A moment bootstrap for the Hubbard model on a chain with four-rings, 10-rings and six sites per cell at n = 1

Spin-½ electrons move on an infinite one-dimensional lattice with sites A, B, C, D, E and F in each cell. Each cell's bonds, with the far end's cell offset in brackets, are of three types:
  α: A–D, A–F, B–D, B–F, D–E, E–F
  β: C–F(1), D–C(1)
  γ: F–D(1)
Coordination numbers are 2 for A, B, C and E, and 5 for D and F.

  H = −Σ_bonds t T_ij + Σ_sites (U/2) q_i²,

with T_ij = Σ_σ (c†_iσ c_jσ + h.c.) and q_i = n_i − 1. Here t = 1 and U = 8. There is n = 1 electron per site, and e is the ground-state energy per site. Which families of operators raise the lower bound on e most?

Bounds on e are rounded outwards (lower ones down, upper ones up). Gaps and percentages come from the rounded bounds.

For any operators O_a, the matrix ⟨O_a† O_b⟩ is positive semidefinite. The expectation values (moments) of a ground state averaged over the symmetries of H, particle–hole included, obey this. So the least energy of all symmetric moments that do, and that have the given density, is a lower bound, which a sum of squares certifies. Sites are named by position, so B1 is site B of cell 1. The equations of motion
  [c↑(A0), H] = 8(n↓(A0) − ½) c↑(A0) − [c↑(D0) + c↑(F0)],
  [c↑(C1), H] = −[c↑(D0) + c↑(F2)] + 8(n↓(C1) − ½) c↑(C1),
  [c↑(D1), H] = −[c↑(F0) + c↑(A1) + c↑(B1) + c↑(E1) + c↑(C2)] + 8(n↓(D1) − ½) c↑(D1)
suggest which O to try.

Positive density matrices on single bonds, kept throughout, give e ≥ −1.6056. At that optimum the amplitudes g = ⟨c†_i↑ c_j↑⟩ around site D have Σg² = 5 × 0.416² ≈ 0.865, above Pauli's limit ⟨n↑⟩(1 − ⟨n↑⟩) = 0.500 × 0.500 ≈ 0.250. Operators are taken from windows: those of radius 0 to 3, counted in bonds, around the sites C0 F1 hold 2, 7, 16 and 25 sites. Taking as O every c_i and c†_i in the largest window gives −1.0364. That optimum has Σg² = 3 × 0.195² + 2 × 0.218² ≈ 0.209. The site is empty, spin up, spin down or doubly occupied with probabilities 0.025, 0.475, 0.475 and 0.025, for which Cauchy–Schwarz allows 0.475(√0.025 + √0.025)² ≈ 0.048, so no state has these moments. Adding b_iσ = (2n_i,−σ − 1)c_iσ gives −0.5616. With windows of radius 0, 1, 2 and 3 this bound is −1.6056, −0.6907, −0.5696 and −0.5616.

Upper bounds come from trial states. Uncorrelated sites, filled at random so as to minimize just the on-site terms, have energy 0. A Hartree–Fock state in a doubled cell (local spins up to 0.47, hardly any net spin) gives e ≤ −0.3531. Matrix-product states of bond dimension 16, 40 and 100 give e ≤ −0.3424, −0.3760 and −0.4000. A gap is the distance from a lower bound to −0.4000, relative to the energy 0.4000 gained over the uncorrelated sites.

Each round now tries every remaining family and keeps the best. One-site operators fill the window of radius 3, and the others that of radius 2, which has 17 bonds. Here a pair i, j is a bond; l is two bonds from i; S is the spin. Adjoints and all spin components are included. The 4-site ρ is the density matrix of the sites C0 A1 F1 D2. A ground state also has ⟨[H, O]⟩ = 0, which is tried for number-conserving O of low degree whose equation needs no new moments. Trials above a size limit were skipped. Each entry is the rise of the rounded lower bound, in percent of the distance 0.1616 from −0.5616 to the upper bound, and 0 stands for anything under 0.05.
family | new moments at first | round 1 | round 2 | round 3
{n_i, n_i², S_i, c†_i c_j} | 370 | 0 | 0 | 0
{c_i c_i, c_i c_j} | 121 | 0 | 0 | 0
q_i c_j | 222 | 13.2 | 0.7 | not tried
S_i c_j | 272 | 65.8 | kept | kept
c†_i c_j c_j | 219 | 2.2 | 0.4 | not tried
S_i S_j | 92 | 0 | 0 | 0
q_i q_j | 39 | 0 | 0 | 0
S_i b_j | 272 | 29.5 | 8.2 | not tried
q_i b_j | 222 | 13.6 | 0.1 | not tried
c_i c_l | 172 | 0 | 0 | 0
q_i c_l | 431 | 3.8 | 0.2 | not tried
S_i c_l | 607 | 26.5 | 12.6 | kept
4-site ρ | 456 | 0 | 3.7 | not tried
⟨[H, O]⟩ = 0 | 0 | 0.1 | 0.1 | 0.6
Once S_i c_j is in, the gain from 4-site ρ grows from 0% to 3.7%. Once S_i c_l is in, the gain from ⟨[H, O]⟩ = 0 grows from 0.1% to 0.6%. Most of what S_i b_j offered in round 1 is also supplied by S_i c_j.

In the ladder each row adds to those above it. The last columns are some uncertified means at one optimum. Sums and limits use their unrounded values.
added | moments | largest matrix | seconds for this solve alone | lower bound | gap | q_i² on A, B and E | q_i² on D and F | T_ij on α | T_ij on β | S_i·S_j on γ | Σg² | its Cauchy–Schwarz limit
bonds only | 21 | 4 | <0.1 | −1.6056 | 301% | 0.223 | 0.223 | 1.664 | 1.664 | −0.583 | 0.865 | 0.173
c_i | 49 | 25 | <0.1 | −1.0364 | 159% | 0.040 | 0.050 | 0.780 | 0.872 | −0.712 | 0.209 | 0.048
b_i | 120 | 50 | <0.1 | −0.5616 | 40% | 0.055 | 0.142 | 0.588 | 0.674 | −0.389 | 0.113 | 0.122
S_i c_j | 392 | 84 | 0.2 | −0.4552 | 14% | 0.063 | 0.141 | 0.517 | 0.644 | −0.250 | 0.094 | 0.121
S_i c_l | 1260 | 148 | 2 | −0.4349 | 8.7% | 0.060 | 0.140 | 0.500 | 0.629 | −0.192 | 0.087 | 0.120
⟨[H, O]⟩ = 0 | 1260 | 148 | 3 | −0.4340 | 8.5% | 0.058 | 0.136 | 0.492 | 0.628 | −0.195 | 0.084 | 0.117
A spin with five neighbours has Σ_j S_i·S_j ≥ −1.75. In the row 'b_i', site D holds a spin with probability 0.858, which allows −1.502, yet the sum is −2.443. The later rows respect this to 0.01 at that site.

From the bound −0.4340 after round 3, leaving out c_i costs 0.4461; b_i costs 0.3568; S_i c_j costs 0.0841; S_i c_l costs 0.0210; ⟨[H, O]⟩ = 0 costs 0.0009.

The gap 0.0340 of the best bound splits among the terms of H by the difference of their uncertified means:
term | coefficient per site | mean in the bound | in the best trial state | part of the gap
q_i² on A, B and E | 2 | 0.0577 | 0.0561 | −0.003
q_i² on C | 2/3 | 0.0761 | 0.0661 | −0.007
q_i² on D and F | 4/3 | 0.1357 | 0.1291 | −0.009
T_ij on α bonds | −1 | 0.4916 | 0.4786 | 0.013
T_ij on β bonds | −1/3 | 0.6281 | 0.5359 | 0.031
T_ij on γ bonds | −1/6 | 0.4793 | 0.4273 | 0.009

Result: −0.4340 ≤ e ≤ −0.4000, a gap of 8.5%. The best mean-field energy found, −0.3531, is too high by 0.0469 to 0.0809.